A strict-correlation bound on the ground state of five electrons hopping on 5 sites of a square lattice

A finite lattice model has five spin-½ electrons, at most two per site. The sites are A (0,0), B (1,0), C (0,1), D (1,1), E (2,1):

  A B
  C D E

The gate-screened pair energy 120(1/r − 1/√(r² + 4)) is rounded to w = 66, 36, 18, 14 at squared distances r² = 1, 2, 4, 5. A pair on one site has w = 130. A trap 3r² around D gives the rounded site energies v = A 6, B 3, C 3, D 0, E 3. With n_i counting the particles on site i, the Hamiltonian is Ĥ = T + Σ v_i n_i + W, where W is the total repulsion and T hops with amplitude −t = −10 along the bonds AB, AC, BD, CD, DE. E₀ is its lowest eigenvalue.

Bounds are rounded outwards (lower ones down, upper ones up). Gaps come from the printed numbers.

The pair energies are
    A   B   C   D   E
A 130  66  66  36  14
B     130  36  66  36
C         130  66  18
D             130  66
E                 130

Upper bounds. Without hopping, the best configuration (list of occupied sites) is ABCEE, with repulsion 66 + 66 + 14 + 14 + 36 + 36 + 36 + 18 + 18 + 130 = 434 and site energy 18, so E₀ ≤ 452. A trial vector from diagonalizing 100 states of least |S_z| gives E₀ ≤ 435.04, with ⟨n⟩ = A 0.97, B 0.96, C 1.04, D 0.15, E 1.87 (rounding makes them total 4.99). Gaps are relative to the 16.96 that hopping gains.

Lower bounds. For any potential u, Ĥ = (T + Σ (v_i + u_i) n_i) + (W − Σ u_i n_i). The first part describes free fermions, and is at least the sum of its lowest filled levels, which are rounded down here. The second is classical, and is at least its minimum over the 51 configurations.
1. Take u = 0. The filled levels sum to −2·18.94 − 2·3.21 + 3.00 = −41.30. The classical minimum is 434, at ABCEE. So E₀ ≥ 392.70 (gap 250%).
2. Take u = −v, which leaves bare hopping. The filled levels sum to −2·21.36 − 2·6.63 + 0.00 = −55.98. The classical minimum is 434 + 18 = 452, at ABCEE. So E₀ ≥ 396.02 (gap 230%).
3. Take the mean field of the trial occupations, Σ_{j≠i} w_ij ⟨n_j⟩ + 65⟨n_i⟩, rounded and shifted: u = (29, 43, 12, 102, 0). The filled levels sum to 2·1.83 + 2·9.42 + 32.89 = 55.39. The classical minimum is 470 − 186 = 284, at ABCDE. So E₀ ≥ 339.39 (gap 564%).
4. Maximize over u, which is Kohn–Sham theory with the strictly correlated functional, and round: u = (0, 5, 5, 41, 5). The filled levels sum to −2·9.44 + 2·5.25 + 8.00 = −0.38. The classical minimum is 470 − 56 = 414, at ABCDE (tied with ABCEE). So E₀ ≥ 413.62 (gap 126%).

Before u is rounded, mixtures of the free ground states and of the classical minima share one density, A 1.00, B 1.00, C 1.00, D 0.23, E 1.77 (uncertified). The determinant of the filled levels is itself a trial state, with energy at most 462.5, which is worse than not hopping at all. The gap of 21.42 has two sources: the trial vector lies 12.97 above step 4's sum of levels and 8.45 above its classical minimum. Eight of the vector's likeliest configurations are
configuration | repulsion W | Σu | W − Σu above its minimum | probability
ABCEE | 434 | 20 | 0 | 0.733
ABCDE | 470 | 56 | 0 | 0.105
BCCEE | 476 | 25 | 37 | 0.054
AACEE | 484 | 15 | 55 | 0.029
BBCEE | 512 | 25 | 73 | 0.017
ACDEE | 494 | 56 | 24 | 0.016
AABEE | 520 | 15 | 91 | 0.012
ABDEE | 530 | 56 | 60 | 0.0070

Changing the hopping, with u optimized anew and each gap relative to that hopping's gain:
t | E₀ ≥, with u = 0 | E₀ ≥, best u | E₀ ≤ | gap
1 | 440.7 | 449.051 | 451.808 | 1436%
5 | 420.3 | 435.05 | 447.37 | 266%
10 | 392.7 | 413.62 | 435.04 | 126%
15 | 364.8 | 389.57 | 417.75 | 82%
50 | 169.1 | 201.36 | 252.02 | 25%
100 | −110.7 | −76.53 | −14.32 | 13%